LiHe⁴⁺ at a bond length of 1.5: bounding the mean inverse distance from the nucleus of charge 2 from both sides by a moment bootstrap

An electron moves around two fixed nuclei on the z axis: A, of charge 3, at z = −0.75, and B, of charge 2, at z = 0.75. Its distances are a from A and b from B. E is the ground-state energy. In atomic units, without the constant Coulomb energy between A and B,
  H = −∇²/2 + V, with V = −3/a − 2/b.
Take it as known from a trial state that E ≤ −5.87027. The trial state's other means are not bounds, however. The task is to bound the mean inverse distance from the nucleus of charge 2 in the exact state, without a basis set.

The configurations are |a − b| ≤ 1.5 ≤ a + b. Let c = (a² + b² − 2.25)/(2ab), the cosine of the angle between the directions to A and B. The lowest state is unique and has no nodes, so it is a function of a and b. With Δ = ∇²,
  |∇a|² = 1, |∇b|² = 1, ∇a·∇b = c, Δa = 2/a, Δb = 2/b.
The quantity to bound is the mean of O = 1/b. In the trial state, which comes from a large variational calculation, this mean is about 0.72 (computed).

Let ψ be the lowest state, ⟨X⟩ the mean of X with weight |ψ|², and g = ∇ ln ψ. For any function f, ⟨f(H − E)⟩ = 0, which after integrating by parts reads
  ⟨f|g|²/2 + f(V − E) − Δf/4⟩ = 0.
For any vector field Y, integrating by parts gives
  ⟨Y·g + div Y/2⟩ = 0,
where div(h∇v) = ∇h·∇v + hΔv. Here Y and ∇f must stay bounded near the charges, have no jumps, and grow at most like a power, so that no boundary term is left. The bootstrap keeps a few of these identities, forgets that they come from a wave function, and allows any probability distribution of the configuration and of g that satisfies them. The bound is the most extreme mean of any allowed distribution. An identity that this distribution already satisfies can't improve it alone. One that it violates may not either, if other distributions tie with it. To prove a bound, add the identities with multipliers, so that f and Y become sums. Completing the square in g gives
  ⟨f(V − E) − Δf/4 + div Y/2 − |Y|²/(2f)⟩ ≤ 0, provided that f ≥ 0.
As f ≥ 0, this stays true with E raised to −5.87027. Call the function in these brackets U. Then if O + U ≥ C everywhere, ⟨O⟩ ≥ C, and if O − U ≤ C everywhere, ⟨O⟩ ≤ C. “Proved” means that this was verified rigorously for all configurations by Bernstein subdivision. Proved bounds are rounded outwards. Limits are for ε → 0⁺, and a vanishing probability can still add to a mean that is large there. The distributions are rounded, so they meet even the kept identities only to within about 3% of their terms.

Each round scans a list of 27 simple identities for single additions, taking each f with its matching Y. It also looks for groups, by adding all the identities up to some degree and, if they gain, dropping the least useful in turn. It sets aside additions that gain too little, are numerically doubtful, or would bring more than 6 new identities or 14 in all. Of the rest it keeps the one with the largest estimate of ln(old gap/new gap)/(n + 1), even if another has a better bound. Here n is the number of identities added, and the gap is to the trial state's mean of O. Any other additions shown are picked afterwards, and only if their bounds are worse and don't nearly tie. The tests on the distributions also come afterwards, and play no part in the choice.

First the lower bound. Start with (1), (2) and (3):
  (1) f = 1: ⟨|g|²⟩/2 − 3⟨1/a⟩ − 2⟨1/b⟩ − E = 0.
  (2) Y = ∇a: ⟨∇a·g⟩ + ⟨1/a⟩ = 0.
  (3) Y = ∇b: ⟨∇b·g⟩ + ⟨1/b⟩ = 0.
With f = 0.5 and Y = 1.5∇a, ⟨O⟩ ≥ 0.685 is proved.
The allowed distribution with the smallest ⟨O⟩ is about this one (computed), which no wave function has:
  probability 0.564 at a = 0.5, b = 2 (on the axis, on the side of A), with g = −3∇a
  probability 0.39 at a = 0.25, b = 1.25 (between A and B, on the side of A), with g = −3∇a
  probability 0.046 at a = 2, b = 0.5 (on the axis, on the side of B), with g = −3∇a
  probability 0.3ε at a = ε, b = 1.5 + ε (at A), with g = −3∇a

Round 1. Some of the candidate identities, tested on this distribution with E = −5.87027:
  (4) f = a: ⟨a|g|²⟩/2 − ⟨1/a⟩/2 − 3 − 2⟨a/b⟩ − E⟨a⟩ = 0.
    Here the left side is 2.12 − 1.51 − 3.00 − 0.81 + 2.77 ≈ −0.43.
  (5) Y = a∇a: ⟨a∇a·g⟩ + 3/2 = 0.
    Here the left side is −1.41 + 1.50 ≈ 0.09.
  (6) Y = a∇b: ⟨a∇b·g⟩ + ⟨a/b⟩ + ⟨c⟩/2 = 0.
    Here the left side is −0.830 + 0.403 + 0.110 ≈ −0.317.
  (7) f = b²: ⟨b²|g|²⟩/2 − 3/2 − 3⟨b²/a⟩ − 2⟨b⟩ − E⟨b²⟩ = 0.
    Here the left side is 12.9 − 1.5 − 22.9 − 3.3 + 16.9 ≈ 2.1.
  (8) Y = b²∇a: ⟨b²∇a·g⟩ + ⟨b²/a⟩ + ⟨bc⟩ = 0.
    Here the left side is −8.63 + 7.63 + 0.66 ≈ −0.34.
  (9) Y = b²∇b: ⟨b²∇b·g⟩ + 2⟨b⟩ = 0.
    Here the left side is −4.97 + 3.28 ≈ −1.69.
  (10) f = b: ⟨b|g|²⟩/2 − ⟨1/b⟩/2 − 2 − 3⟨b/a⟩ − E⟨b⟩ = 0.
    Here the left side is 7.4 − 0.3 − 2.0 − 14.0 + 9.6 ≈ 0.7.
  (11) Y = b∇a: ⟨b∇a·g⟩ + ⟨b/a⟩ + ⟨c⟩/2 = 0.
    Here the left side is −4.92 + 4.67 + 0.11 ≈ −0.14.
Adding identities to those kept so far would give (computed):
  (4), (5) and (6): no gain (meaning under about 1% of what is left to gain)
  (7), (8) and (9): ⟨O⟩ ≥ 0.686
  (5), (10) and (11): ⟨O⟩ ≥ 0.700
Keep (5), (10) and (11). Leaving one of them out would give, for example (computed):
  (10) and (11) alone: no gain
  (5) and (10) alone: no gain
With f = 0.5105 + 0.345b and Y = (1.285 − 0.02a + 1.2b)∇a + 0.252∇b, ⟨O⟩ ≥ 0.699 is proved.
One more round was tried, but did not end in a better proved bound.

Now the upper bound. Start with (1), (2) and (3).
With f = 0.25 and Y = 0.75∇a + 1.5∇b, ⟨O⟩ ≤ 8.7 is proved.

Round 1. Some of the candidate identities:
  (12) Y = b∇b: ⟨b∇b·g⟩ + 3/2 = 0.
  (13) f = a²: ⟨a²|g|²⟩/2 − 3/2 − 2⟨a²/b⟩ − 3⟨a⟩ − E⟨a²⟩ = 0.
  (14) Y = a²∇a: ⟨a²∇a·g⟩ + 2⟨a⟩ = 0.
  (15) Y = a²∇b: ⟨a²∇b·g⟩ + ⟨a²/b⟩ + ⟨ac⟩ = 0.
Adding identities to those kept so far would give (computed):
  (10), (11) and (12): ⟨O⟩ ≤ 2.2
  (13), (14) and (15): ⟨O⟩ ≤ 1.4
  (4), (5) and (6): ⟨O⟩ ≤ 1.9
Keep (13), (14) and (15). Leaving one of them out would give, for example (computed):
  (13) and (14) alone: no gain
With f = 0.487 + 0.47a² and Y = (1.6 − 0.2a²)∇a + (0.1 + 1.8a²)∇b, ⟨O⟩ ≤ 1.38 is proved.
The allowed distribution with the largest ⟨O⟩ is about this one (computed), which no wave function has:
  probability 0.56 at a = 0.39, b = 1.89 (on the axis, on the side of A), with g = −2.81∇a − 0.67∇b
  probability 0.33 at a = 0.32, b = 1.18 (between A and B, on the side of A), with g = −2.95∇a − 0.53∇b
  probability 0.11 at a = 1.355, b = 0.145 (between A and B, on the side of B), with g = −0.913∇a − 2.52∇b
  probability 0.27ε² at a = 1/ε, b = 1/ε + 1.5 (far away, on the axis, on the side of A), with g = 0.43∇a − 3.83∇b

Round 2. Some of the candidate identities, tested on this distribution with E = −5.87027:
  (10) as above.
    Here the left side is 7.6 − 0.7 − 2.0 − 11.8 + 8.6 ≈ 1.7.
  (4) as above.
    Here the left side is 1.82 − 1.27 − 3.00 − 2.47 + 2.78 ≈ −2.14.
  (5) as above.
    Here the left side is −0.78 + 1.50 ≈ 0.72.
  (6) as above.
    Here the left side is −0.74 + 1.23 + 0.06 ≈ 0.55.
  (12) as above.
    Here the left side is −2.77 + 1.50 ≈ −1.27.
  (7) as above.
    Here the left side is 15.0 − 1.5 − 19.7 − 2.9 + 16.0 ≈ 6.9.
  (8) as above.
    Here the left side is −8.99 + 6.57 + 0.65 ≈ −1.77.
  (9) as above.
    Here the left side is −6.77 + 2.93 ≈ −3.84.
  (16) Y = ab∇b: ⟨ab∇b·g⟩ + 3⟨a⟩/2 + ⟨bc⟩/2 = 0.
    Here the left side is −2.09 + 0.71 + 0.33 ≈ −1.05.
Adding identities to those kept so far would give (computed):
  (4) and (10): ⟨O⟩ ≤ 1.03
  (4), (5) and (6): ⟨O⟩ ≤ 1.16
  (12): ⟨O⟩ ≤ 1.24
  (7), (8) and (9): ⟨O⟩ ≤ 1.20
  (16): ⟨O⟩ ≤ 1.17
Keep (4) and (10). Leaving one of them out would give, for example (computed):
  (4) alone: ⟨O⟩ ≤ 1.20
  (10) alone: ⟨O⟩ ≤ 1.24
With f = 0.461 − 0.2a + 0.07b + 0.47a² and Y = (1.6 − 0.05a²)∇a + (0.1 + 1.5a²)∇b, ⟨O⟩ ≤ 1.05 is proved.
The allowed distribution with the largest ⟨O⟩ is about this one (computed), which no wave function has:
  probability 0.746 at a = 0.4, b = 1.393 (on the side of A), with g = −2.88∇a − 0.61∇b
  probability 0.13 at a = 0.63, b = 2.13 (on the axis, on the side of A), with g = −2.36∇a − 1.04∇b
  probability 0.12 at a = 1.62, b = 0.72 (on the side of B), with g = −1.03∇a − 2.84∇b
  probability 0.004 at a = 1.485, b = 0.015 (between A and B, on the side of B), with g = −1.24∇a − 2.84∇b
  probability 0.61ε at a = ε, b = 1.5 + ε (at A), with g = −2.83∇a − 0.18∇b

Round 3. Some of the candidate identities, tested on this distribution with E = −5.87027:
  (12) as above.
    Here the left side is −1.45 + 1.50 ≈ 0.05.
  (6) as above.
    Here the left side is −0.983 + 0.919 + 0.036 ≈ −0.028.
  (8) as above.
    Here the left side is −6.19 + 5.97 + 0.17 ≈ −0.05.
  (9) as above.
    Here the left side is −2.53 + 2.81 ≈ 0.28.
  (17) Y = ab∇a: ⟨ab∇a·g⟩ + 3⟨b⟩/2 + ⟨ac⟩/2 = 0.
    Here the left side is −2.05 + 2.10 + 0.06 ≈ 0.11.
  (16) as above.
    Here the left side is −1.14 + 0.87 + 0.09 ≈ −0.18.
  (18) f = ab: ⟨ab|g|²⟩/2 − ⟨a/b⟩/2 − ⟨b/a⟩/2 − 2⟨a⟩ − 3⟨b⟩ − ⟨c⟩/2 − E⟨ab⟩ = 0.
    Here the left side is 3.51 − 0.46 − 2.00 − 1.16 − 4.21 − 0.04 + 4.29 ≈ −0.07.
  (5) as above.
    Here the left side is −1.52 + 1.50 ≈ −0.02.
Adding identities to those kept so far would give (computed):
  (6), (8), (9), (12), (16) and (17): ⟨O⟩ ≤ 0.90
  (12): no gain
  (8): no gain
  (16), (17) and (18): ⟨O⟩ ≤ 0.99
  (5): no gain
Keep (6), (8), (9), (12), (16) and (17). Leaving one of them out would give, for example (computed):
  (6), (8), (9), (12) and (16) alone: ⟨O⟩ ≤ 0.96
  (6), (8), (9), (12) and (17) alone: ⟨O⟩ ≤ 1.00
With f = 1.046 + 0.4a − 0.466b + 0.043a² and Y = (2.366 − 0.5a² + 0.9ab − 0.5b²)∇a + (0.791 + 1.5a − 1.2b + 0.6a² − 0.9ab + 0.4b²)∇b, ⟨O⟩ ≤ 0.911 is proved.

Together, 0.699 ≤ ⟨O⟩ ≤ 0.911.